Weighted clusters for the spin-1/2 XXZ model on the simplex-decorated hyperoctagon lattice, J = (1, 1), Δ = 1.5

Spins 1/2 sit on the infinite hyperoctagon lattice with every site replaced by a fully connected group of sites, one for each of its bonds. Its 3D cell has twelve sites (A1 to A12), and A11(0,0,1) is A11 shifted by (0,0,1) cells. Each cell's 18 bonds form two symmetry classes:
class 1, J₁ = 1: A1–A9, A1–A11, A2–A3, A2–A4, A3–A4, A5–A7, A5–A8, A6–A10, A6–A12, A7–A8, A9–A11, A10–A12 (making triangles)
class 2, J₂ = 1: A1–A2, A3–A5, A4–A6, A7–A11(0,0,1), A8–A10(−1,0,0), A9–A12(0,1,0) (making dimers)
H = Σ J (SˣᵢSˣⱼ + SʸᵢSʸⱼ + Δ SᶻᵢSᶻⱼ) counts each bond once, with Δ = 1.5 and ħ = 1. Bound the ground-state energy per site, e.

Bounds are rounded outwards (lower ones down, upper ones up). Gaps and percentages come from the printed numbers.

Let t₁, t₂ be the means of ⟨SˣSˣ + SʸSʸ⟩ over each class and z₁, z₂ those of ⟨SᶻSᶻ⟩ over each class. Then e = t₁ + 0.5 t₂ + 1.5 z₁ + 0.75 z₂. One bond splits by its total Sᶻ, with levels −0.875, 0.125, 0.375. Term by term, e ≥ −(3/2) × 0.875 = −1.3125.

Any state bounds e from above. These repeat a unit along the given cell vectors, perhaps with commuting or disjoint gates on top, so that interval arithmetic can evaluate them on the infinite lattice.
optimized unit | repeated by | e ≤
24 unentangled spins | (1,1,0) (1,0,1) (0,1,1) | −0.3229
twelve spins with 18 commuting gates exp(−iθSᶻSᶻ), one a bond, in local axes | (1,0,0) (0,1,0) (0,0,1) | −0.4846
one 12-site cluster | (1,0,0) (0,1,0) (0,0,1) | −0.4825
one 12-site cluster joined by three 4-site gates | (1,0,0) (0,1,0) (0,0,1) | −0.5222

For Anderson's cluster bound, spread one cell's total couplings, 12 for t₁, 6 for t₂, 18 for z₁ and 9 for z₂, over the matching terms in a cluster, to make an operator W. Averaged over its symmetry copies, ⟨W⟩ = 12e in the ground state, so e ≥ λ/12 for its lowest eigenvalue λ. The weights can be tuned, and other terms added with weights that cancel over equivalent places, since neither changes that average. These are six of 38 clusters tried with tuned weights, each the best trade-off of bound and simplicity in its size range, except V, picked as a weaker contrast:
I, A1 with its three neighbours: A1, A2, A9, A11
II, a class-2 bond with its four neighbours and one further site: A1, A2, A3, A4, A9, A11, A5
III, A1 with its three neighbours and four further sites: A1, A2, A9, A11, A3, A4, A7(0,0,−1), A12(0,1,0)
IV, a class-1 triangle with its three neighbours and six further sites: A1, A9, A11, A2, A7(0,0,−1), A12(0,1,0), A3, A4, A5(0,0,−1), A6(0,1,0), A8(0,0,−1), A10(0,1,0)
V, a class-1 bond with its three neighbours and seven further sites: A1, A9, A11, A7(0,0,−1), A2, A12(0,1,0), A3, A10(0,1,0), A5, A8(1,1,0), A8, A5(1,1,0)
VI, A1 with its three neighbours and ten further sites: A1, A2, A9, A11, A3, A4, A7(0,0,−1), A12(0,1,0), A8(0,0,−1), A10(0,1,0), A5(0,0,−1), A6(0,1,0), A5, A6

The table has certified lower bounds on e, with the number of free weights in brackets. The gap is from a row's best bound to the best trial state's energy, relative to that energy's magnitude, 0.5222.
cluster | sites | bonds by class | equal weights | tuned weights | added pair terms | added four-site terms | gap | seconds
I | 4 | 3+1 | −0.7292 | −0.5959 (2) | none free | none free | 14% | 0.1
II | 7 | 6+2 | −0.6389 | −0.5721 (12) | −0.5662 (26) | −0.5652 (148) | 8.2% | 0.7
III | 8 | 6+3 | −0.6337 | −0.5664 (8) | −0.5604 (16) | −0.5586 (98) | 7.0% | 1
IV | 12 | 12+3 | −0.6703 | −0.5580 (4) | −0.5580 (6) | not run | 6.9% | 1
V | 12 | 7+5 | −0.7563 | −0.5836 (10) | −0.5726 (36) | not run | 9.7% | 10
VI | 14 | 12+5 | −0.6277 | −0.5539 (16) | −0.5515 (64) | not run | 5.6% | 40
On VI, tuned weights close 70% of the gap from −0.6277 and added pair terms 2.3%. The 8 sites of III beat the 12 of V by 0.014.

Number the sites of IV from 1 to 12. Each row's terms share its weight evenly.
for | terms | equal weight | mean in a ground state of that W | tuned weight
t₁ | 1–2, 1–3, 2–3 | 3 | −0.051 | 6.86
t₁ | 4–7, 4–8, 5–9, 5–11, 6–10, 6–12 | 6 | 0.000 | 4.49
t₁ | 7–8, 9–11, 10–12 | 3 | −0.500 | 0.65
t₂ | 1–4, 2–6, 3–5 | 6 | −0.482 | 6
z₁ | 1–2, 1–3, 2–3 | 4.5 | −0.037 | 10.34
z₁ | 4–7, 4–8, 5–9, 5–11, 6–10, 6–12 | 9 | 0.000 | 6.23
z₁ | 7–8, 9–11, 10–12 | 4.5 | −0.250 | 1.43
z₂ | 1–4, 2–6, 3–5 | 9 | −0.245 | 9
Equal weights let t₁ be −0.500 on 7–8 but 0.000 on the equivalent 4–7. Tuning gives these two terms the weights 0.22 and 0.75, and both means become −0.114 in a mixture of the tuned W's lowest states. For total Sᶻ = 0, 1, 2, 3, 4, W's lowest levels are −6.6988, −6.6301, −6.4353, −5.9733, −3.0948, and no other sector goes below the least of them. With these rounded weights, interval Cholesky factorization proves W ≥ −6.6988, so e ≥ −0.5583. The table's −0.5580 comes from a separate certificate, with the weights tuned to seven decimals.

The best lower bound is the table's entry for VI with added pair terms, whose certificate isn't printed. So −0.5515 ≤ e ≤ −0.5222, which is 0.1993 to 0.2286 below the unentangled state's −0.3229. Diagonalizing 12 sites with periods (1,0,0) (0,1,0) (0,0,1) gives an uncertified −0.5573, which the lower bound rules out for the infinite lattice.
uncertified mean | optimum of cluster VI | best trial state | difference × coefficient in e
t₁ | −0.1096 | −0.0910 | 0.0186
t₂ | −0.3762 | −0.3687 | 0.0038
z₁ | −0.0663 | −0.0575 | 0.0132
z₂ | −0.2057 | −0.2142 | −0.0064
The last column adds up to 0.0292, which differs from cluster VI's gap of 0.0293 owing to rounding.

Retuning cluster IV, without added terms, at other values of Δ gives these bounds, beside its uncertified means:
Δ | e ≥ | t₁ | t₂ | z₁ | z₂
0 | −0.3343 | −0.13 | −0.41 | −0.03 | −0.17
0.5 | −0.4002 | −0.13 | −0.40 | −0.05 | −0.18
1 | −0.4757 | −0.12 | −0.39 | −0.06 | −0.19
2 | −0.6453 | −0.10 | −0.37 | −0.07 | −0.21
2.5 | −0.7362 | −0.09 | −0.36 | −0.07 | −0.22
3.5 | −0.9255 | −0.08 | −0.34 | −0.08 | −0.23
Used as a trial state at another Δ, the original ground state has energy e + (z₁ + 0.5 z₂)(Δ − 1.5), which can't be below that row's bound. Since e ≤ −0.5222, Δ = 3.5 gives z₁ + 0.5 z₂ ≥ (−0.9255 + 0.5222)/2 ≥ −0.202 and Δ = 0 gives z₁ + 0.5 z₂ ≤ (−0.3343 + 0.5222)/(−1.5) ≤ −0.125.